16 spin-polarized fermions on Haldane's sphere at 2l = 21 with dipolar repulsion

N = 16 spin-polarized fermions share the 22 orbitals of one Landau level on a sphere, a finite shell with l = 21/2. That is one flux quantum above the value 2l = (5/4) N of the conjugate Laughlin ν = 4/5 state. With n_m the number of pairs of angular momentum 2l − m (m odd), and Haldane's pseudopotentials V_m as coefficients,
H = 2.483 n₁ + 0.3341 n₃ + 0.1579 n₅ + 0.101 n₇ + 0.0745 n₉ + 0.06 n₁₁ + 0.0512 n₁₃ + 0.0457 n₁₅ + 0.0422 n₁₇ + 0.0402 n₁₉ + 0.0394 n₂₁.
These are the rounded values for 10/r³ in the n = 0 Landau level, with r the chord in magnetic lengths ℓ and radius √(21/2). There is no neutralizing background. Bound the ground-state energy E.

Bounds are rounded outwards (lower ones down, upper ones up), and the certificate's constant down. Gaps come from the printed numbers, and the shares of the excess are rounded to sum to 100%.

The 11 numbers n_m ≥ 0 sum to 120. Spread evenly over the pair states they give 66.240, the mean energy of all 74,613 states. The occupations 0111111110000111111110 of the L_z orbitals give E ≤ 61.603. An unrestricted determinant (0.1 s) gives E ≤ 60.405. The best vector in 2,137 occupation states (0.3 s) gives E ≤ 59.791. Gaps to the best upper bound are given as shares of the 6.449 gained below that mean.

Minimizing ⟨H⟩ over mean n_m, under conditions that every state obeys, bounds E from below. The rank-k density multipole has the square G_k = 16 + 2 Σ R_k(m) n_m ≥ 0, where the 6j symbol in R_k(m) = 22(−1)^m{21/2 21/2 21−m; 21/2 21/2 k} makes it a polynomial in x = (21 − m)(22 − m)/241.5 − 1: R₁ = x, R₂ = (483 x² + 2 x − 161)/320. The six holes form h_m = n_m − (5/11) w_m ≥ 0 pairs in a channel of w_m states, so n₁ ≥ 205/11, n₃ ≥ 185/11, n₅ ≥ 15 and so on.
With G₁ alone, the minimum 13.815 has n₅ = 924/31 and n₇ ≈ 90.19, where R₁ ≈ 0.126, −0.130 and G₁ = 0. Dually, with rounded multipliers, every V_m ≥ 0.1299 + 0.2216 R₁, and Σ R_k n_m ≥ −8, so E ≥ 120·0.1299 − 8·0.2216 ≥ 13.815.
With G₁ and G₂ alone, the minimum 20.980 has n₃ = 92/3, n₅ ≈ 60.88 and n₂₁ ≈ 28.45, where R₂ ≈ −0.239, −0.478, 1.000 and G₁ = G₂ = 0. Dually, again with rounded multipliers, every V_m ≥ 0.2180 + 0.4139 R₁ + 0.2352 R₂, so E ≥ 120·0.2180 − 8·0.6491 ≥ 20.967.
With G₁, …, G₃ alone, the minimum 34.350 has n₁ ≈ 4.79, n₃ ≈ 57.50, n₁₁ ≈ 31.98 and n₁₃ ≈ 25.73, where R₃ ≈ −0.083, −0.454, 0.420, 0.197 and G₁ = G₂ = G₃ = 0.
With G₁, …, G₄ alone, the minimum 46.685 has n₁ ≈ 11.35, n₃ ≈ 42.62, n₉ ≈ 35.67, n₁₁ ≈ 19.44 and n₂₁ ≈ 10.91, where R₄ ≈ −0.362, −0.180, −0.010, −0.349, 1.000 and G₁ = G₂ = G₃ = G₄ = 0.
Each row gives the bound, and the multipole that its minimum violates most, both from unrounded n_m.
conditions | E ≥ | gap | worst multipole | time
G_k, k ≤ 1 | 13.815 | 713% | G₂ = −99 | <1 ms
G_k, k ≤ 2 | 20.980 | 602% | G₃ = −93 | <1 ms
G_k, k ≤ 3 | 34.350 | 394% | G₄ = −52 | <1 ms
G_k, k ≤ 4 | 46.685 | 203% | G₁₁ = −35 | 1 ms
G_k, k ≤ 5 | 48.940 | 168% | G₈ = −25 | 2 ms
G_k, k ≤ 6 | 48.940 | 168% | G₈ = −25 | 2 ms
G_k, k ≤ 8 | 49.122 | 165% | G₉ = −34 | 2 ms
G_k, k ≤ 10 | 50.151 | 149% | G₁₁ = −18 | 3 ms
G_k, k ≤ 12 | 51.906 | 122% | G₁₅ = −6.5 | 4 ms
G_k, k ≤ 16 | 52.094 | 119% | all ≥ 0 | 4 ms
all G_k, holes | 59.616 | 2.7% | all ≥ 0 | 8 ms

A rounded certificate for the full linear program subtracts
0.1103 G₁ + 0.0443 G₂ + 0.0006 G₁₅ + 2.1184 h₁ + 0.0909 h₃ + 0.0081 h₉ + 0.0125 h₁₁ + 0.0129 h₁₃ + 0.0087 h₁₅ + 0.005 h₁₇
from H, leaving the constant 38.907754 and pair energies ≥ 0.172507. So E ≥ 120·0.172507 + 38.907754 ≥ 59.608. The best trial state's excess of 0.183 over that sits, by unrounded values, in h₃ (56%), G₂ (19%), h₉ (6%), h₁₁ (5%), h₁₅ (3%) and h₁₃ (3%), with the other 8% in smaller terms. The unrounded certificate, which isn't printed, proves the stronger 59.616.

For cubic O, O†O + OO† has no three-body part, so it constrains the n_m too. Its positivity for O = a†a†a† (T1: 27 blocks up to 4×4, 50 ms) leaves the bound as it is. Adding O = a†a†a (T2: 31 blocks up to 11×11, 0.2 s) gives 59.727 (gap 0.99%). In all, 59.727 ≤ E ≤ 59.791, with the lower bound from the run with T2, whose own certificate isn't printed.

The mean n_m for m ≤ 19 at each optimum, and the structure factor from all the unrounded n_m (uncertified):
m | x | spread evenly | linear program | + T1, T2 | best trial
1 | 0.74 | 21.30 | 18.64 | 18.64 | 18.64
3 | 0.42 | 19.22 | 16.82 | 17.34 | 17.93
5 | 0.13 | 17.14 | 20.62 | 21.67 | 20.39
7 | −0.13 | 15.06 | 19.66 | 15.79 | 16.39
9 | −0.35 | 12.99 | 11.36 | 12.61 | 12.80
11 | −0.54 | 10.91 | 9.55 | 10.30 | 10.19
13 | −0.70 | 8.83 | 7.73 | 7.98 | 8.16
15 | −0.83 | 6.75 | 5.91 | 6.71 | 6.59
17 | −0.92 | 4.68 | 4.09 | 5.25 | 5.07
19 | −0.98 | 2.60 | 3.93 | 3.11 | 3.17
G_k/16 for k = 1, …, 12, linear program: 0, 0, 0.05, 1.17, 0.10, 0.32, 0.09, 0.76, 0.25, 0.48, 0.30, 0.48.
+ T1, T2: 0.00, 0.04, 0.15, 0.81, 0.44, 0.24, 0.22, 0.37, 0.56, 0.47, 0.32, 0.19.
Best trial: 0.00, 0.05, 0.17, 0.78, 0.38, 0.30, 0.27, 0.41, 0.45, 0.41, 0.32, 0.24.

Adding ⟨H⟩ ≤ 59.791 and extremizing each quantity proves that every ground state has 18.63 ≤ ⟨n₁⟩ ≤ 18.68, 17.22 ≤ ⟨n₃⟩ ≤ 18.15, 8.58 ≤ ⟨G₄⟩ ≤ 15.03 and G₁ ≤ 0.333. As L(L + 1) = 120.75 G₁, its angular momentum is L ≤ 5, out of a possible 48.